Raising a lower bound with T1 and T2 operators, a few at a time: 4 electrons in 4 orbitals of dioxirane with its C–H4 and C–H5 bonds stretched to 2.60 Å

Dioxirane (CH₂O₂, SMILES C1OO1, with its heavy atoms numbered from the left), with its C–H4 and C–H5 bonds stretched from 1.09 to 2.60 Å. We keep 4 electrons in 4 localized RHF/cc-pVDZ orbitals, and freeze the other 20. Filled in the mean field: 1 = sp(C), 2 = s(H4) − s(H5). Empty: 3 = p(C), 4 = s(H4) + s(H5).

Let a_p and b_p remove an up and a down electron from orbital p, and E_pq = a_p†a_q + b_p†b_q. Then H = Σ h_pq E_pq + ½ Σ (pq|rs) (E_pq E_rs − δ_qr E_ps) is defined by these rounded integrals, with h_pq = h_qp and (pq|rs) = (qp|rs) = (rs|pq). Any others are set to zero. That can drop small repulsion integrals, apart from their mean field, which we add to h. With that and the rounding, this H is only a model of the active space. Energies are in millihartree.
h11 = −1680, h22 = −1107, h33 = −1259, h44 = −1085, h14 = 122, h23 = 108
(11|11) = 591, (11|22) = 255, (11|33) = 499, (11|44) = 262, (22|22) = 317, (22|33) = 247, (22|44) = 341, (33|33) = 529, (33|44) = 250, (44|44) = 379
(12|12) = 29, (13|13) = 76, (14|14) = 42, (23|23) = 41, (24|24) = 195, (34|34) = 36
(11|14) = −107, (11|23) = −82, (22|14) = 21, (22|23) = 28, (33|14) = −81, (33|23) = −86, (44|14) = 26, (44|23) = 41
(12|13) = −28, (12|24) = 58, (12|34) = 29, (13|34) = −20, (14|23) = 35, (24|34) = 76

E₀ is the lowest energy of this finite-basis H for N↑ = 2 up and N↓ = 2 down electrons. Write u_p = a_p†a_p and d_p = b_p†b_p for the occupations. ⟨H⟩ is linear in the moments, the expectation values of normal-ordered products, which make up the reduced density matrices (RDMs). As H is real, we can take the state to be real, so that a product and its adjoint have the same moment. We also average every state over exchanging up and down, so that ⟨d1⟩ = ⟨u1⟩ and so on. Minimizing ⟨H⟩ over all values of the moments that meet a chosen set of necessary conditions is a semidefinite program, and gives a lower bound (the variational 2-RDM method, or bootstrap).

The N-representability conditions that we impose are:
- Sum rules: ⟨(N↑ − 2)X⟩ = ⟨(N↓ − 2)X⟩ = 0, where X is 1, a_p†a_q or b_p†b_q.
- The square O†O has ⟨O†O⟩ ≥ 0 for every real combination O of the operators in a chosen basis, so that their moment matrix ⟨A†B⟩ is positive semidefinite. It has a block for each way of changing N↑ and N↓, up to exchanging them: a†a (with b†b and 1), a†b, aa, ba, a†a†, a†b†, a and a†. Complete blocks give the P (pair), Q (hole pair) and G (particle–hole) conditions.

For a cubic operator O, the three-body terms cancel in the anticommutator {O†, O} = O†O + OO†, which we take as its square. So ⟨{O†, O}⟩ ≥ 0 is one more condition on the same moments (Erdahl). Cubic operators in the basis get blocks of their own, with entries ⟨{A†, B}⟩. The blocks are a†aa (with b†ba) and b†aa, which if complete give the T2 condition, and aaa and baa, which give T1.

This H is small enough to diagonalize, so we do that first. To make a trial state, we take the main kets of the exact lowest state, and optimize and round their amplitudes. This trial state, which we don't normalize, gives an upper bound. In its kets, pq creates the singlet pair a_p†b_q† + a_q†b_p†, and pp creates a_p†b_p†.
ψ = 500|11 22⟩ − 419|11 44⟩ + 68|11 23⟩ − 66|22 33⟩ + 48|33 44⟩ − 46|14 23⟩ − 41|14 22⟩ − 15|13 24⟩ + 14|11 33⟩ − 13|23 44⟩ + 7|14 33⟩ + 7|22 44⟩
Its energy is U ≈ −3886.335, and its correlation energy, counted from its first ket, is 182. The orbitals hold 1.95, 1.18, 0.07 and 0.81 electrons, each rounded separately. By the gap we mean U minus the lower bound, and by a gain or loss a rise or fall of the lower bound. We also use E₀ to judge our progress and decide when to stop.

We start with every linear and quadratic operator in the basis. The bound is then −3887.864.

At each step we look for single operators or small groups that would rule out the current minimizer, and shortlist them, mainly by cheap estimates that use ψ. We try each candidate by solving again, and keep the one that raises the bound most per operator. Those that we show or work through are picked afterwards: the winner, and a sample that favours large gains and violations. Choices are made before rounding, and ties or very near ties are broken arbitrarily. Gains, losses and computed bounds follow from the rounded gaps, so a very small gain or loss shows as zero. Moments, matrix entries, weights and other diagnostics are each rounded from unrounded values, so they can disagree in the last digits, or show as zero when small. Numbers are computed in floating point unless they are called proved. Proved bounds are rounded outwards, and the windows between them come from the printed numbers, as do percentages. By the minimizer we mean the optimal moments, taken near their analytic centre if they aren't unique.

If a square averages to −v at the minimizer, forcing it up to zero should raise the bound by about kv²/2, where k is its stiffness. A new operator often gains more than that, since it allows other squares too. One extra solve gives the stiffness of every square: 1/k = gᵀ(∇²Φ)⁻¹g, where g is the gradient of that average with respect to the independent moments, and Φ = −μ Σ log det is the interior-point solver's barrier, summed over the blocks and scalar inequalities, at the central path's point with μ = gap/200.

Step 1. The gap is 1.529. We try 22 candidates, and show 10.
(a) The minimizer has ⟨u1d4⟩ = 0.385 (0.399 in ψ) and ⟨a1†a4⟩ = −0.049 (−0.054 in ψ; coefficient 488 in ⟨H⟩, counting every term with this moment). For A = b1a4a3 and B = b1a3a1,
⟨{A†, A}⟩ = 1 − ⟨u1⟩ − ⟨u3⟩ − ⟨u4⟩ + ⟨u1d3⟩ + ⟨u1d4⟩ + ⟨u3u4⟩ = −0.003
⟨{A†, B}⟩ = ⟨a1†a4⟩ − ⟨d1a1†a4⟩ − ⟨u3a1†a4⟩ = 0.010, ⟨{B†, B}⟩ = 1 − 2⟨u1⟩ − ⟨u3⟩ + ⟨u1u3⟩ + ⟨u1d1⟩ + ⟨u1d3⟩ = 0.011
So O = A − 0.5B has ⟨{O†, O}⟩ = −0.010, against 0.0062 in ψ.
Adding b1a3a1 and b1a4a3 would give the enlarged matrix the lowest eigenvalue −0.0081, whose eigenvector's square has stiffness 6000, which suggests a gain of 0.20. They gain 0.131, and separately they gain 0.000 and 0.023.
(b) The minimizer has ⟨u2d4⟩ = 0.08 (0.01 in ψ) and ⟨a1†b2†b4a2⟩ = −0.028 (0.003 in ψ; coefficient 232 in ⟨H⟩). For A = b2†a4a2, B = b3†a4a3, C = b1†a4a1 and D = b4†a4a1,
⟨{A†, A}⟩ = ⟨u2⟩ + ⟨u2u4⟩ − ⟨u2d2⟩ − ⟨u2d4⟩ = 0.014
⟨{A†, B}⟩ = −⟨a2†b3†b2a3⟩ = −0.015, ⟨{B†, B}⟩ = ⟨u3⟩ + ⟨u3u4⟩ − ⟨u3d3⟩ − ⟨u3d4⟩ = 0.005
⟨{A†, C}⟩ = −⟨a1†b2†b1a2⟩ = 0.001, ⟨{B†, C}⟩ = −⟨a1†b3†b1a3⟩ = 0.002, ⟨{C†, C}⟩ = ⟨u1⟩ + ⟨u1u4⟩ − ⟨u1d1⟩ − ⟨u1d4⟩ = 0.011
⟨{A†, D}⟩ = −⟨a1†b2†b4a2⟩ = 0.028, ⟨{B†, D}⟩ = −⟨a1†b3†b4a3⟩ = 0.003, ⟨{C†, D}⟩ = ⟨a1†a4⟩ − ⟨d1a1†a4⟩ − ⟨d4a1†a4⟩ = 0.029, ⟨{D†, D}⟩ = ⟨u4⟩ + ⟨u1u4⟩ − ⟨u1d4⟩ − ⟨u4d4⟩ = 0.087
So O = A + 0.9B + 0.5C − 0.5D has ⟨{O†, O}⟩ = −0.027, against 0.0011 in ψ.
Adding b1†a4a1, b2†a4a2, b3†a4a3 and b4†a4a1 would give eigenvalue −0.011 and stiffness 5800, so we expect 0.35. They gain 0.394.
(c) The minimizer has ⟨u1d2⟩ = 0.581 (0.572 in ψ) and ⟨u2a1†a4⟩ = −0.044 (−0.052 in ψ; coefficient −148 in ⟨H⟩). For A = b1†a2a1 and B = b1†a4a2,
⟨{A†, A}⟩ = ⟨u1⟩ + ⟨u1u2⟩ − ⟨u1d1⟩ − ⟨u1d2⟩ = −0.003
⟨{A†, B}⟩ = ⟨d1a1†a4⟩ − ⟨u2a1†a4⟩ = −0.010, ⟨{B†, B}⟩ = ⟨u1⟩ − ⟨u1d2⟩ − ⟨u1d4⟩ + ⟨u2u4⟩ = 0.011
So O = A + 0.5B has ⟨{O†, O}⟩ = −0.010, against 0.0062 in ψ.
Adding b1†a2a1 and b1†a4a2 would give eigenvalue −0.0081 and stiffness 6000, so we expect 0.20. They gain 0.131, and separately they gain 0.023 and 0.000.
Gains from other candidates: b1†a2a1 → 0.023; b1†a2a1, b1†a4a2, b2†a4a1 and b4†a2a1 → 0.147; b2†a2a1, b2†a4a2 and b3†a4a3 → 0.130; b1a2a1 and b1a4a3 → 0.089; b3a2a1, b2a3a1, b1a3a2 and b4a3a2 → 0.394; b3a2a1, b2a3a1 and b4a3a2 → 0.158; b3a3a2 and b1a4a3 → 0.082.
We keep b1†a4a1, b2†a4a2, b3†a4a3 and b4†a4a1.

The dual solution is a certificate: it writes ⟨H⟩ as the bound plus nonnegative terms, such as weighted squares. A term's slack is its value in ψ, so the slacks add up to the gap and show where the bound, or ψ, falls short. In a tight certificate, an operator's square can therefore have a large weight only if the operator nearly annihilates ψ. A certificate's split into squares isn't unique, so squares that we quote in different places can come from different splits.

Step 2. The gap is 1.135. We try 22 candidates, and show 9.
Terms with most slack, taking at most one from each block: the square of a1†b1† − 0.26 a1†b4† − 0.26 a4†b1† + 0.12 a3†b3† + … with weight 132 has 0.20; the square of a2†a4 + b2†b4 + 0.73 a4†a2 + 0.73 b4†b2 + … with weight 70 has 0.19; the square of a1†b3 − 0.24 a1†b2 − 0.2 a4†b3 − 0.13 a3†b1 + … with weight 215 has 0.12.
The minimizer has ⟨u3d4⟩ = 0.019 (0.011 in ψ) and ⟨d3a2†a3⟩ = −0.004 (0.000 in ψ; coefficient −344 in ⟨H⟩). For A = b3†a4a2, B = b3†a4a3 and C = b2†a4a3,
⟨{A†, A}⟩ = ⟨u3⟩ + ⟨u2u4⟩ − ⟨u2d3⟩ − ⟨u3d4⟩ = 0.001
⟨{A†, B}⟩ = ⟨u4a2†a3⟩ − ⟨d3a2†a3⟩ = 0.0062, ⟨{B†, B}⟩ = ⟨u3⟩ + ⟨u3u4⟩ − ⟨u3d3⟩ − ⟨u3d4⟩ = 0.009
⟨{A†, C}⟩ = −⟨a2†b2†b3a3⟩ = 0.004, ⟨{B†, C}⟩ = ⟨a2†a3⟩ − ⟨d3a2†a3⟩ − ⟨d4a2†a3⟩ = 0.062, ⟨{C†, C}⟩ = ⟨u2⟩ − ⟨u2d3⟩ − ⟨u2d4⟩ + ⟨u3u4⟩ = 0.50
So O = A − B + 0.1C has ⟨{O†, O}⟩ = −0.0090, against 0.0039 in ψ.
Adding b2†a4a3 and b3†a4a2 would give eigenvalue −0.0060 and stiffness 12000, so we expect 0.22. They gain 0.133, and separately they gain 0.018 and 0.050.
Other candidates:
add | lowest eigenvector of the enlarged matrix | eigenvalue −v | eigenvector's square in ψ | k | kv²/2 | gain
b2†a3a1 | 0.9 b2†a3a1 − 0.5 b1†a4a1 − 0.09 b4†a4a1 + 0.07 b3†a4a3 + … | −0.0028 | 0.0033 | 14000 | 0.055 | 0.190
b2†a3a1, b2†a4a3 | 0.9 b2†a3a1 − 0.3 b3†a4a3 + 0.3 b2†a4a2 − 0.3 b4†a4a1 + … | −0.0050 | 0.0052 | 9500 | 0.12 | 0.244
b2†a3a1, b2†a4a3, b3†a4a2 | 0.6 b3†a4a2 + 0.6 b2†a3a1 − 0.4 b3†a4a3 + 0.3 b2†a4a2 + … | −0.0084 | 0.0039 | 8700 | 0.31 | 0.489
b3†a3a1 | 0.7 b1†a4a1 + 0.4 b2†a4a2 + 0.4 b3†a4a3 − 0.2 b3†a3a1 + … | −0.00038 | 0.00014 | 120000 | 0.009 | 0.015
b3†a4a2 | 0.9 b3†a4a2 − 0.3 b3†a4a3 − 0.1 b1†a4a1 + 0.1 b2†a4a2 + … | −0.0027 | 0.0062 | 11000 | 0.040 | 0.050
b4†a3a2 | 0.8 b1†a4a1 + 0.4 b2†a4a2 − 0.3 b4†a4a1 − 0.08 b4†a3a2 + … | −0.00050 | 0.00039 | 53000 | 0.007 | 0.008
b3a2a1, b3a3a1, b4a4a1 | 0.8 b3a3a1 + 0.6 b3a2a1 + 0.08 b4a4a1 | −0.0037 | 0.0020 | 18000 | 0.12 | 0.089
b1a3a1, b1a4a3 | 0.8 b1a4a3 − 0.5 b1a3a1 | −0.0051 | 0.0047 | 12000 | 0.16 | 0.123
We keep b2†a3a1, which takes two electrons from sp(C) and p(C) and puts one into s(H4) − s(H5). Since b2†a3a1 takes an electron from the nearly empty p(C), and its adjoint puts an electron into the nearly full sp(C), both nearly annihilate ψ, and its square averages to only 0.0044 there. The new certificate has b2†a3a1 in the square of b2†a3a1 − 0.79 b1†a4a1 + 0.63 b3†a4a3 + 0.15 b2†a4a2 + …, with weight 77, and its cross terms with b2†a3a1 supply 97 of the coefficient 140 of ⟨a1†b3†b2a4⟩ in ⟨H⟩.

Step 3. The gap is 0.945. We try 22 candidates, and show 9.
The minimizer has ⟨a1†b3†b2a4⟩ = −0.001 (−0.008 in ψ; coefficient 140 in ⟨H⟩) and ⟨u3d4⟩ = 0.019 (0.011 in ψ). For A = b3†a4a3, B = b2†a3a1, C = b2†a4a3 and D = b4†a4a1,
⟨{A†, A}⟩ = ⟨u3⟩ + ⟨u3u4⟩ − ⟨u3d3⟩ − ⟨u3d4⟩ = 0.0077
⟨{A†, B}⟩ = ⟨a1†b3†b2a4⟩ = −0.0014, ⟨{B†, B}⟩ = ⟨u2⟩ + ⟨u1u3⟩ − ⟨u1d2⟩ − ⟨u2d3⟩ = 0.0057
⟨{A†, C}⟩ = ⟨a2†a3⟩ − ⟨d3a2†a3⟩ − ⟨d4a2†a3⟩ = 0.0630, ⟨{B†, C}⟩ = −⟨u3a1†a4⟩ + ⟨d2a1†a4⟩ = −0.0234, ⟨{C†, C}⟩ = ⟨u2⟩ − ⟨u2d3⟩ − ⟨u2d4⟩ + ⟨u3u4⟩ = 0.498
⟨{A†, D}⟩ = −⟨a1†b3†b4a3⟩ = 0.0046, ⟨{B†, D}⟩ = −⟨a2†b4†b3a4⟩ = 0.0180, ⟨{C†, D}⟩ = −⟨a1†b2†b4a3⟩ = 0.026, ⟨{D†, D}⟩ = ⟨u4⟩ + ⟨u1u4⟩ − ⟨u1d4⟩ − ⟨u4d4⟩ = 0.078
So O = A − 0.9B − 0.2C + 0.2D has ⟨{O†, O}⟩ = −0.0025, against 0.0063 in ψ.
Adding b2†a4a3 would give eigenvalue −0.0026 and stiffness 9900, so we expect 0.033. It gains 0.054.
Other candidates:
add | eigenvector | −v | in ψ | k | kv²/2 | gain
b1†a3a2 | 0.9 b2†a3a1 + 0.4 b3†a4a3 − 0.2 b4†a4a1 + 0.07 b1†a3a2 + … | −0.00086 | 0.00080 | 29000 | 0.011 | 0.028
b1†a3a2, b2†a4a3, b3†a4a2 | 0.6 b3†a4a3 − 0.6 b3†a4a2 − 0.5 b2†a4a2 + 0.2 b4†a4a1 + … | −0.0086 | 0.0016 | 18000 | 0.67 | 0.406
b2†a2a1, b2†a4a3 | 0.6 b2†a4a2 − 0.5 b3†a4a3 − 0.4 b2†a2a1 + 0.4 b2†a3a1 + … | −0.0054 | 0.0040 | 6000 | 0.087 | 0.127
b2†a4a3, b3†a2a1 | 0.6 b3†a4a3 − 0.6 b2†a4a2 − 0.4 b2†a3a1 + 0.2 b4†a4a1 + … | −0.0064 | 0.0042 | 8900 | 0.18 | 0.164
b2†a4a3, b3†a3a1 | 0.6 b3†a4a3 − 0.5 b2†a4a2 − 0.4 b3†a3a1 − 0.3 b2†a3a1 + … | −0.0048 | 0.0046 | 8900 | 0.10 | 0.172
b2†a4a3, b3†a4a2 | 0.6 b3†a4a2 − 0.5 b3†a4a3 + 0.4 b2†a4a2 + 0.3 b2†a3a1 + … | −0.0074 | 0.0029 | 13000 | 0.36 | 0.299
b4†a3a2 | 0.6 b2†a3a1 + 0.5 b1†a4a1 + 0.4 b2†a4a2 − 0.1 b4†a3a2 + … | −0.0016 | 0.0031 | 15000 | 0.019 | 0.019
b2a2a1, b3a2a1, b3a3a1 | 0.8 b3a2a1 + 0.7 b3a3a1 − 0.1 b2a2a1 | −0.0050 | 0.0010 | 30000 | 0.38 | 0.243
We keep b2†a4a3 and b3†a4a2. To see why b3†a4a3 and b2†a4a3 go together, note that (b3†a4a3)†|11 23⟩ = (b2†a4a3)†|11 22⟩. These kets have amplitudes 68 and 500 in ψ, so they cancel in the adjoint of b3†a4a3 − 0.14 b2†a4a3. Its square averages to 0.0035 in ψ, against 0.015 for b3†a4a3 alone. The new certificate has b2†a4a3 in the square of b3†a4a2 − 0.88 b3†a4a3 + 0.64 b1†a4a1 + 0.2 b2†a4a3 + …, with weight 32.

Step 4. The gap is 0.646. We try 22 candidates.
Slack in each block or other part of the certificate, leaving out any that rounds to zero: a†a 0.14, a†b 0.11, ba 0.13, a†b† 0.19, b†aa 0.08.
As a check, we then solve for each operator not yet in block b†aa, with these gains: b1†a2a1 → 0.000; b1†a3a1 → 0.000; b1†a3a2 → 0.107; b1†a4a2 → 0.000; b1†a4a3 → 0.000; b2†a2a1 → 0.035; b2†a4a1 → 0.000; b2†a3a2 → 0.000; b3†a2a1 → 0.037; b3†a3a1 → 0.016; b3†a4a1 → 0.000; b3†a3a2 → 0.000; b4†a2a1 → 0.000; b4†a3a1 → 0.000; b4†a3a2 → 0.046; b4†a4a2 → 0.000; b4†a4a3 → 0.000.
The best of these is also the best of our candidates. We keep b1†a3a2, which takes two electrons from s(H4) − s(H5) and p(C) and puts one into sp(C).

Step 5. The gap is 0.539. We try 13 candidates, and show 8.
(a) The minimizer has ⟨u2d4⟩ = 0.028 (0.007 in ψ). For A = b2†a4a2, B = b2†a4a3, C = b1†a3a2 and D = b3†a2a1,
⟨{A†, A}⟩ = ⟨u2⟩ + ⟨u2u4⟩ − ⟨u2d2⟩ − ⟨u2d4⟩ = 0.01765
⟨{A†, B}⟩ = −⟨d2a2†a3⟩ + ⟨u4a2†a3⟩ = −0.0738, ⟨{B†, B}⟩ = ⟨u2⟩ − ⟨u2d3⟩ − ⟨u2d4⟩ + ⟨u3u4⟩ = 0.545
⟨{A†, C}⟩ = −⟨a1†b4†b3a2⟩ = 0.0492, ⟨{B†, C}⟩ = ⟨a1†b4†b2a2⟩ = −0.032, ⟨{C†, C}⟩ = ⟨u1⟩ − ⟨u1d2⟩ − ⟨u1d3⟩ + ⟨u2u3⟩ = 0.396
⟨{A†, D}⟩ = ⟨a1†b2†b3a4⟩ = −0.0544, ⟨{B†, D}⟩ = 0, ⟨{C†, D}⟩ = ⟨a1†b1†b3a3⟩ = −0.123, ⟨{D†, D}⟩ = ⟨u3⟩ + ⟨u1u2⟩ − ⟨u1d3⟩ − ⟨u2d3⟩ = 0.567
So O = A + 0.13B − 0.1C + 0.08D has ⟨{O†, O}⟩ = −0.00048, against 0.00031 in ψ.
Adding b3†a2a1 would give eigenvalue −0.0024 and stiffness 50000, so we expect 0.14. It gains 0.154.
(b) The minimizer has ⟨a2†b4†b2a4⟩ = −0.025 (−0.002 in ψ; coefficient 390 in ⟨H⟩) and ⟨d4a1†a4⟩ = −0.003 (0.002 in ψ; coefficient 104 in ⟨H⟩). For A = b1†a4a1, B = b4†a4a1 and C = b2†a2a1,
⟨{A†, A}⟩ = ⟨u1⟩ + ⟨u1u4⟩ − ⟨u1d1⟩ − ⟨u1d4⟩ = 0.00207
⟨{A†, B}⟩ = ⟨a1†a4⟩ − ⟨d1a1†a4⟩ − ⟨d4a1†a4⟩ = 0.00508, ⟨{B†, B}⟩ = ⟨u4⟩ + ⟨u1u4⟩ − ⟨u1d4⟩ − ⟨u4d4⟩ = 0.0244
⟨{A†, C}⟩ = −⟨a1†b2†b4a2⟩ = 0.0009, ⟨{B†, C}⟩ = −⟨a2†b4†b2a4⟩ = 0.0246, ⟨{C†, C}⟩ = ⟨u2⟩ + ⟨u1u2⟩ − ⟨u1d2⟩ − ⟨u2d2⟩ = 0.0347
So O = A − 0.6B + 0.4C has ⟨{O†, O}⟩ = −0.00078, against 0.00059 in ψ.
Adding b2†a2a1 would give eigenvalue −0.0019 and stiffness 36000, so we expect 0.065. It gains 0.079.
Gains from other candidates: u1a4, b1†b4a1 and d1a4 → 0.007; b1†a2a1 and b4†a4a2 → 0.014; b1†a2a1, b4†a4a2 and b4†a4a3 → 0.025; b3†a3a1 → 0.029; b4a2a1, b4a3a1 and b1a4a3 → 0.025; b4a3a1 and b1a4a3 → 0.014.
We keep b3†a2a1, which takes two electrons from sp(C) and s(H4) − s(H5) and puts one into p(C). Note that b3†a4a2|14 22⟩ = −b3†a2a1|11 22⟩. These kets have amplitudes −41 and 500 in ψ, so they cancel in b3†a4a2 − 0.082 b3†a2a1. Its square averages to 0.00045 in ψ, against 0.0044 for b3†a4a2 alone. The new certificate has b3†a2a1 in the square of b3†a4a2 − 0.54 b2†a4a2 + 0.41 b3†a4a3 − 0.15 b3†a2a1 + …, with weight 124.

Step 6. The gap is 0.385. We try 16 candidates, and show 7.
Slack by part: a†a 0.082, a†b 0.102, ba 0.040, a†b† 0.097, b†aa 0.064.
Terms with most slack: the square of a1†b1† − 0.29 a1†b4† − 0.29 a4†b1† + 0.12 a3†b3† + … with weight 208 has 0.09; the square of a1†b3 − 0.16 a1†b2 − 0.12 a3†b1 − 0.08 a4†b3 + … with weight 247 has 0.06.
(a) The minimizer has ⟨u3d3⟩ = 0.0162 (0.0154 in ψ) and ⟨u3d4⟩ = 0.0114 (0.0108 in ψ). For A = b3†a4a3, B = b4†a3a2, C = b1†a3a2 and D = b3†a2a1,
⟨{A†, A}⟩ = ⟨u3⟩ + ⟨u3u4⟩ − ⟨u3d3⟩ − ⟨u3d4⟩ = 0.01351
⟨{A†, B}⟩ = ⟨a2†b3†b4a4⟩ = −0.0615, ⟨{B†, B}⟩ = ⟨u4⟩ + ⟨u2u3⟩ − ⟨u2d4⟩ − ⟨u3d4⟩ = 0.379
⟨{A†, C}⟩ = ⟨a1†b4†b2a3⟩ = −0.0313, ⟨{B†, C}⟩ = ⟨a1†a4⟩ − ⟨d2a1†a4⟩ − ⟨d3a1†a4⟩ = −0.004, ⟨{C†, C}⟩ = ⟨u1⟩ − ⟨u1d2⟩ − ⟨u1d3⟩ + ⟨u2u3⟩ = 0.401
⟨{A†, D}⟩ = ⟨a1†a2†a4a3⟩ = 0.0355, ⟨{B†, D}⟩ = ⟨a1†b4†b3a3⟩ = 0.010, ⟨{C†, D}⟩ = ⟨a1†b1†b3a3⟩ = −0.121, ⟨{D†, D}⟩ = ⟨u3⟩ + ⟨u1u2⟩ − ⟨u1d3⟩ − ⟨u2d3⟩ = 0.56
So O = A + 0.16B + 0.06C − 0.05D has ⟨{O†, O}⟩ = −0.00044, against 0.000084 in ψ.
Adding b4†a3a2 would give eigenvalue −0.0015 and stiffness 59000, so we expect 0.066. It gains 0.121.
(b) The minimizer has ⟨a2†b4†b2a4⟩ = −0.024 (−0.002 in ψ; coefficient 390 in ⟨H⟩). For A = b4a2a1, B = b2a4a1 and C = b1a4a2,
⟨{A†, A}⟩ = 1 − ⟨u1⟩ − ⟨u2⟩ − ⟨u4⟩ + ⟨u1u2⟩ + ⟨u1d4⟩ + ⟨u2d4⟩ = 0.0268
⟨{A†, B}⟩ = ⟨a2†b4†b2a4⟩ = −0.0237, ⟨{B†, B}⟩ = 1 − ⟨u1⟩ − ⟨u2⟩ − ⟨u4⟩ + ⟨u1u4⟩ + ⟨u1d2⟩ + ⟨u2d4⟩ = 0.0230
⟨{A†, C}⟩ = −⟨a1†b4†b1a4⟩ = −0.0110, ⟨{B†, C}⟩ = ⟨a1†b2†b1a2⟩ = 0.0027, ⟨{C†, C}⟩ = 1 − ⟨u1⟩ − ⟨u2⟩ − ⟨u4⟩ + ⟨u1d2⟩ + ⟨u1d4⟩ + ⟨u2u4⟩ = 0.012
So O = A + 0.9B + 0.6C has ⟨{O†, O}⟩ = −0.0032, against 0.0011 in ψ.
Adding b4a2a1, b2a4a1 and b1a4a2 would give eigenvalue −0.0016 and stiffness 71000, so we expect 0.091. They gain 0.045, though none of them helps alone.
Gains from other candidates: u1a4, b1†b4a1 and d1a4 → 0.017; b1†a2a1, b2†a3a2 and b4†a4a2 → 0.038; b1†a2a1 and b4†a4a2 → 0.029; b3†a3a1 → 0.049; b4a2a1, b4a3a1 and b1a4a3 → 0.041.
We keep b4†a3a2, which takes two electrons from s(H4) − s(H5) and p(C) and puts one into s(H4) + s(H5). Note that (b4†a3a2)†|11 44⟩ = (b2†a4a3)†|11 22⟩. These kets have amplitudes −419 and 500 in ψ, so they cancel in the adjoint of b4†a3a2 + 0.84 b2†a4a3. Its square averages to 0.0042 in ψ, against 0.40 for b4†a3a2 alone. The new certificate has b4†a3a2 in the square of b3†a4a3 − 0.66 b2†a4a2 + 0.64 b3†a4a2 + 0.42 b4†a3a2 + 0.18 b2†a4a3 + …, with weight 105, and its cross terms with b4†a3a2 supply 147 of the coefficient 304 of ⟨a2†b3†b4a4⟩ in ⟨H⟩.

Step 7. The gap is 0.264. We try 13 candidates, and show 6.
(a) The minimizer has ⟨u1u4⟩ = 0.392 (0.389 in ψ). For A = b1†b4a1, B = u1a4 and C = d1a4,
⟨{A†, A}⟩ = ⟨u1⟩ − ⟨u1u4⟩ − ⟨u1d1⟩ + ⟨u1d4⟩ = 0.0185
⟨{A†, B}⟩ = −⟨a1†b4†b1a4⟩ = −0.01012, ⟨{B†, B}⟩ = ⟨u1⟩ = 0.9729
⟨{A†, C}⟩ = ⟨a1†b4†b1a4⟩ = 0.01012, ⟨{B†, C}⟩ = ⟨u1d1⟩ = 0.96256, ⟨{C†, C}⟩ = ⟨u1⟩ = 0.9729
So O = A + 0.9B − 0.9C has ⟨{O†, O}⟩ = −0.0012, against 0.0028 in ψ.
Adding u1a4, b1†b4a1 and d1a4 would give eigenvalue −0.00043 and stiffness 3000, so we expect less than 0.001. They gain 0.000.
(b) The minimizer has ⟨a2†b4†b2a4⟩ = −0.04 (0.00 in ψ; coefficient 390 in ⟨H⟩). For A = b1†a4a1, B = b4†a4a1, C = b3†a4a2 and D = b2†a2a1,
⟨{A†, A}⟩ = ⟨u1⟩ + ⟨u1u4⟩ − ⟨u1d1⟩ − ⟨u1d4⟩ = 0.0022
⟨{A†, B}⟩ = ⟨a1†a4⟩ − ⟨d1a1†a4⟩ − ⟨d4a1†a4⟩ = 0.00708, ⟨{B†, B}⟩ = ⟨u4⟩ + ⟨u1u4⟩ − ⟨u1d4⟩ − ⟨u4d4⟩ = 0.0380
⟨{A†, C}⟩ = −⟨a1†b2†b1a3⟩ = 0.00161, ⟨{B†, C}⟩ = −⟨a1†b3†b4a2⟩ = 0.00097, ⟨{C†, C}⟩ = ⟨u3⟩ + ⟨u2u4⟩ − ⟨u2d3⟩ − ⟨u3d4⟩ = 0.0041
⟨{A†, D}⟩ = −⟨a1†b2†b4a2⟩ = 0.00358, ⟨{B†, D}⟩ = −⟨a2†b4†b2a4⟩ = 0.03795, ⟨{C†, D}⟩ = ⟨a1†b3†b2a4⟩ = −0.00609, ⟨{D†, D}⟩ = ⟨u2⟩ + ⟨u1u2⟩ − ⟨u1d2⟩ − ⟨u2d2⟩ = 0.0491
So O = A − B + 0.9C + 0.8D has ⟨{O†, O}⟩ = −0.0018, against 0.00032 in ψ.
Adding b2†a2a1 would give eigenvalue −0.0010 and stiffness 64000, so we expect 0.032. It gains 0.042.
Gains from other candidates: b1†a2a1, b4†a4a2 and b4†a4a3 → 0.007; b3†a3a1 → 0.025; b4a2a1, b2a4a1 and b1a4a2 → 0.012; b4a3a1, b2a4a1 and b1a4a3 → 0.006.
We keep b2†a2a1, which takes two electrons from sp(C) and s(H4) − s(H5) and puts one into s(H4) − s(H5). Note that b2†a2a1|11 23⟩ = −b3†a2a1|11 22⟩. These kets have amplitudes 68 and 500 in ψ, so they cancel in b2†a2a1 + 0.14 b3†a2a1. Its square averages to 0.0035 in ψ, against 0.015 for b2†a2a1 alone. The new certificate has b2†a2a1 in the square of b4†a4a1 − 0.91 b2†a2a1 − 0.79 b3†a4a2 + 0.46 b2†a3a1 − 0.1 b3†a2a1 + …, with weight 26, and its cross terms with b2†a2a1 supply 18 of the coefficient 112 of ⟨d2a2†a3⟩ in ⟨H⟩.

Step 8. The gap is 0.222. We try 8 candidates.
Terms with most slack: the square of a1†b1† − 0.32 a1†b4† − 0.32 a4†b1† − 0.24 a2†b2† + … with weight 221 has 0.06; the square of a1†b3 − 0.15 a1†b2 − 0.12 a3†b1 − 0.09 a4†b3 + … with weight 211 has 0.042; the square of b2†a3a1 − 0.71 b1†a4a1 + 0.58 b3†a4a2 + 0.48 b3†a4a3 + … with weight 112 has 0.028.
As a check, we then solve for each operator not yet in block b†aa, with these gains: b1†a2a1 → 0.000; b1†a3a1 → 0.000; b1†a4a2 → 0.000; b1†a4a3 → 0.000; b2†a4a1 → 0.000; b2†a3a2 → 0.000; b3†a3a1 → 0.037; b3†a4a1 → 0.000; b3†a3a2 → 0.000; b4†a2a1 → 0.000; b4†a3a1 → 0.000; b4†a4a2 → 0.000; b4†a4a3 → 0.000.
The best of these is also the best of our candidates. We keep b3†a3a1, which takes two electrons from sp(C) and p(C) and puts one into p(C). Note that b3†a3a1|11 23⟩ = b3†a2a1|11 22⟩. These kets have amplitudes 68 and 500 in ψ, so they cancel in b3†a3a1 − 0.14 b3†a2a1. Its square averages to 0.0082 in ψ, against 0.020 for b3†a3a1 alone. The new certificate has b3†a3a1 in the square of b2†a4a2 − 0.86 b3†a4a2 − 0.48 b3†a3a1 + 0.16 b3†a2a1 + …, with weight 65.

Step 9. The gap is 0.185. We try 6 candidates, and show 5.
(a) The minimizer has ⟨u4⟩ = 0.4080 (0.4054 in ψ) and ⟨a1†b4†b1a4⟩ = 0.0117 (0.0101 in ψ; coefficient 84 in ⟨H⟩). For A = b1a4a3, B = b4a3a1 and C = b4a2a1,
⟨{A†, A}⟩ = 1 − ⟨u1⟩ − ⟨u3⟩ − ⟨u4⟩ + ⟨u1d3⟩ + ⟨u1d4⟩ + ⟨u3u4⟩ = 0.0064
⟨{A†, B}⟩ = −⟨a1†b4†b1a4⟩ = −0.0117, ⟨{B†, B}⟩ = 1 − ⟨u1⟩ − ⟨u3⟩ − ⟨u4⟩ + ⟨u1u3⟩ + ⟨u1d4⟩ + ⟨u3d4⟩ = 0.0125
⟨{A†, C}⟩ = 0, ⟨{B†, C}⟩ = −⟨a2†a3⟩ + ⟨u1a2†a3⟩ + ⟨d4a2†a3⟩ = 0.006, ⟨{C†, C}⟩ = 1 − ⟨u1⟩ − ⟨u2⟩ − ⟨u4⟩ + ⟨u1u2⟩ + ⟨u1d4⟩ + ⟨u2d4⟩ = 0.03
So O = A + 0.8B − 0.1C has ⟨{O†, O}⟩ = −0.0050, against 0.00013 in ψ.
Adding b4a2a1, b4a3a1 and b1a4a3 would give eigenvalue −0.0030 and stiffness 25000, so we expect 0.11. They gain 0.033, though none of them helps alone.
(b) The minimizer has ⟨u2d4⟩ = 0.032 (0.007 in ψ). For A = b1†a2a1, B = b4†a4a2 and C = b4†a4a3,
⟨{A†, A}⟩ = ⟨u1⟩ + ⟨u1u2⟩ − ⟨u1d1⟩ − ⟨u1d2⟩ = 0.0064
⟨{A†, B}⟩ = ⟨a1†b4†b1a4⟩ = 0.0117, ⟨{B†, B}⟩ = ⟨u4⟩ + ⟨u2u4⟩ − ⟨u2d4⟩ − ⟨u4d4⟩ = 0.0125
⟨{A†, C}⟩ = 0, ⟨{B†, C}⟩ = ⟨u4a2†a3⟩ − ⟨d4a2†a3⟩ = −0.006, ⟨{C†, C}⟩ = ⟨u4⟩ + ⟨u3u4⟩ − ⟨u3d4⟩ − ⟨u4d4⟩ = 0.03
So O = A − 0.8B − 0.1C has ⟨{O†, O}⟩ = −0.0050, against 0.00013 in ψ.
Adding b1†a2a1, b4†a4a2 and b4†a4a3 would give eigenvalue −0.0030 and stiffness 25000, so we expect 0.11. They gain 0.033, though none of them helps alone.
Gains from other candidates: u1a4, b1†b4a1 and d1a4 → 0.019; b1†a2a1 and b4†a4a2 → 0.029; b4a3a1 and b1a4a3 → 0.029.
We keep b1†a2a1 and b4†a4a2. The new certificate has b4†a4a2 in the square of b1†a2a1 − 0.74 b4†a4a2, with weight 8.7.

Step 10. The gap is 0.156. We try 18 candidates, and show 7.
Slack by part: a†a 0.036, a†b 0.026, ba 0.016, a†b† 0.054, b†aa 0.024.
(a) The minimizer has ⟨u4⟩ = 0.409 (0.405 in ψ). For A = b1a4a3, B = b4a3a1 and C = b4a2a1,
⟨{A†, A}⟩ = 1 − ⟨u1⟩ − ⟨u3⟩ − ⟨u4⟩ + ⟨u1d3⟩ + ⟨u1d4⟩ + ⟨u3u4⟩ = 0.00683
⟨{A†, B}⟩ = −⟨a1†b4†b1a4⟩ = −0.00926, ⟨{B†, B}⟩ = 1 − ⟨u1⟩ − ⟨u3⟩ − ⟨u4⟩ + ⟨u1u3⟩ + ⟨u1d4⟩ + ⟨u3d4⟩ = 0.0125
⟨{A†, C}⟩ = 0, ⟨{B†, C}⟩ = −⟨a2†a3⟩ + ⟨u1a2†a3⟩ + ⟨d4a2†a3⟩ = 0.0061, ⟨{C†, C}⟩ = 1 − ⟨u1⟩ − ⟨u2⟩ − ⟨u4⟩ + ⟨u1u2⟩ + ⟨u1d4⟩ + ⟨u2d4⟩ = 0.035
So O = A + 0.8B − 0.1C has ⟨{O†, O}⟩ = −0.00061, against 0.00013 in ψ.
Adding b4a2a1, b4a3a1 and b1a4a3 would give eigenvalue −0.00038 and stiffness 120000, so we expect 0.009. They gain 0.004, though none of them helps alone.
(b) The minimizer has ⟨u1u2⟩ = 0.565 (0.569 in ψ). For A = b1†a2a1, B = b2†a4a1, C = b3†a4a1 and D = b1†a4a3,
⟨{A†, A}⟩ = ⟨u1⟩ + ⟨u1u2⟩ − ⟨u1d1⟩ − ⟨u1d2⟩ = 0.00683
⟨{A†, B}⟩ = −⟨a1†b4†b2a2⟩ = 0.0342, ⟨{B†, B}⟩ = ⟨u2⟩ + ⟨u1u4⟩ − ⟨u1d2⟩ − ⟨u2d4⟩ = 0.373
⟨{A†, C}⟩ = −⟨a1†b4†b2a3⟩ = 0.0331, ⟨{B†, C}⟩ = ⟨a2†a3⟩ − ⟨d1a2†a3⟩ − ⟨d4a2†a3⟩ = −0.005, ⟨{C†, C}⟩ = ⟨u3⟩ + ⟨u1u4⟩ − ⟨u1d3⟩ − ⟨u3d4⟩ = 0.40
⟨{A†, D}⟩ = ⟨a1†a2†a4a3⟩ = 0.0368, ⟨{B†, D}⟩ = −⟨a1†b1†b3a2⟩ = −0.023, ⟨{C†, D}⟩ = −⟨a1†b1†b3a3⟩ = 0.119, ⟨{D†, D}⟩ = ⟨u1⟩ − ⟨u1d3⟩ − ⟨u1d4⟩ + ⟨u3u4⟩ = 0.57
So O = A − 0.1B − 0.07C − 0.05D has ⟨{O†, O}⟩ = −0.00068, against 0.000037 in ψ.
Adding b1†a4a3, b2†a4a1 and b3†a4a1 would give eigenvalue −0.00069 and stiffness 200000, so we expect 0.048. They gain 0.071, and separately they gain 0.000, 0.003 and 0.000.
Gains from other candidates: b1†a4a3, b3†a4a1 and b4†a2a1 → 0.047; b2†a3a2 → 0.004; b3†a3a2 → 0.000; b4†a4a3 → 0.004; b4a3a1, b2a3a2 and b1a4a3 → 0.003.
We keep b1†a4a3, b2†a4a1 and b3†a4a1. The new certificate has b1†a4a3 in the square of b1†a2a1 − 0.1 b2†a4a1 − 0.07 b3†a4a1 − 0.06 b1†a4a3 + …, with weight 195, and its cross terms with b1†a4a3 supply −22 of the coefficient −140 of ⟨a1†a2†a4a3⟩ in ⟨H⟩.

With 17 operators added, the bound is −3886.420 and the gap is 0.085. We stop here, because little is left to gain in this way.

To judge what completing one block would gain, we can add up kv²/2 over the negative eigenvectors that it would have at the last minimizer:
block | lowest eigenvalue | Σ kv²/2 | gain
a†aa | −0.00052 | 0.086 | 0.076
b†aa | −0.00041 | 0.027 | 0.049
aaa | 0 | 0 | 0.000
baa | −0.00041 | 0.027 | 0.049
Completing every cubic block would leave a gap of 0.009.

Call an orbital full if it holds over 1.5 electrons in ψ, empty if under 0.5, and otherwise half-full. This is what the bound loses when a whole class of operators is taken out of the basis, leaving aside the constant and any linear operators:
takes electrons from | puts them into | operators | loss
full, half-full | full | 2 | 0.254
empty, half-full | full | 2 | 0.275
full, half-full | half-full | 3 | 0.458
empty, full | half-full | 1 | 0.118
half-full, half-full | half-full | 2 | 0.165
empty, half-full | half-full | 2 | 0.193
full, half-full | empty | 2 | 0.173
empty, full | empty | 1 | 0.044
half-full, half-full | empty | 1 | 0.044
empty, half-full | empty | 1 | 0.076

A cheaper search takes the candidate with the highest score per operator at each step, without trying the others. Let −v be the lowest eigenvalue that the candidate's block would have at the minimizer, and s the average in ψ of that eigenvector's square. From the same start, each score picks up to 14 operators, and stops sooner if it finds no candidate that fits. These are its picks, and the gap after each:
By the violation v: b1†a2a1 and b1†a4a2 → 1.398; b1†a4a1, b2†a2a1, b2†a4a2 and b2†a4a3 → 1.025; b2†a3a1 → 1.001; b3†a4a3 → 0.865; b3†a4a2 → 0.670; b1†a3a2 → 0.521; b3†a2a1 → 0.403; b4†a4a2 → 0.363; b4†a3a2 → 0.289; b4†a4a1 → 0.195.
By the relative violation v/(v + s): b2†a4a2 and b3†a4a3 → 1.492; b4†a4a1 → 1.371; b1†a4a1 → 1.135; b3†a3a1 → 1.120; b2†a2a1 → 1.113; b2†a4a3 → 1.026; b2†a3a1 → 0.756; b4†a3a2 → 0.640; b1†a3a2 → 0.417; b3†a2a1 → 0.248; b3†a4a2 → 0.185; b1†a2a1 and b4†a4a2 → 0.156.
By their product v²/(v + s): b2†a4a2, b3†a4a3 and b4†a4a1 → 1.371; b1†a4a1 → 1.135; b2†a4a3 and b3†a4a2 → 1.002; b2†a3a1 → 0.646; b1†a3a2 → 0.539; b3†a2a1 → 0.385; b4†a3a2 → 0.264; b2†a2a1 → 0.222; b1†a2a1 and b4†a4a2 → 0.195; b3†a3a1 → 0.156.
By the estimate kv²/2, capped at gap × v/(v + s): b1†a2a1 and b1†a4a2 → 1.398; b1†a4a1, b2†a2a1, b2†a4a2 and b2†a4a3 → 1.025; b2†a3a1 → 1.001; b3†a4a3 → 0.865; b3†a4a2 → 0.670; b1†a3a2 → 0.521; b3†a2a1 → 0.403; b3†a3a1 → 0.345; b4†a4a2 → 0.302; b4†a3a2 → 0.201.
The search above left 0.156 after 14 operators.

The sum-of-squares certificate for the conditions that we chose, rounded to rational numbers and verified in exact arithmetic, proves E₀ ≥ −3886.420. These are some of its main squares:
weight | operator | slack
139 | a2†b2† + 0.79 a4†b4† + 0.32 a1†b4† + 0.32 a4†b1† + … | 0.002
197 | b1†a4a1 − 0.26 b2†a3a1 − 0.22 b3†a4a2 + 0.19 b4†a3a2 + … | 0.002
195 | b1†a2a1 − 0.1 b2†a4a1 − 0.07 b3†a4a1 − 0.06 b1†a4a3 + … | 0.009
179 | b2†a4a2 − 0.33 b3†a4a2 − 0.3 b4†a3a2 − 0.17 b3†a3a1 + … | 0.002
121 | b3†a4a2 − 0.82 b4†a4a1 + 0.72 b2†a2a1 + 0.51 b2†a3a1 + … | 0.007
44 | b2†a3a1 + 0.57 b3†a4a3 − 0.56 b2†a2a1 − 0.43 b3†a3a1 + … | 0.002
Since a1†b4† puts an electron into the nearly full sp(C), it nearly annihilates ψ, and its square averages to only 0.020 there.

With the trial state, we have proved −3886.420 ≤ E₀ ≤ −3886.334, a window of 0.086, or 0.047% of ψ's correlation energy. Our earlier diagonalization gave E₀ ≈ −3886.339, so the lower bound is off by 0.081 and the upper by 0.005.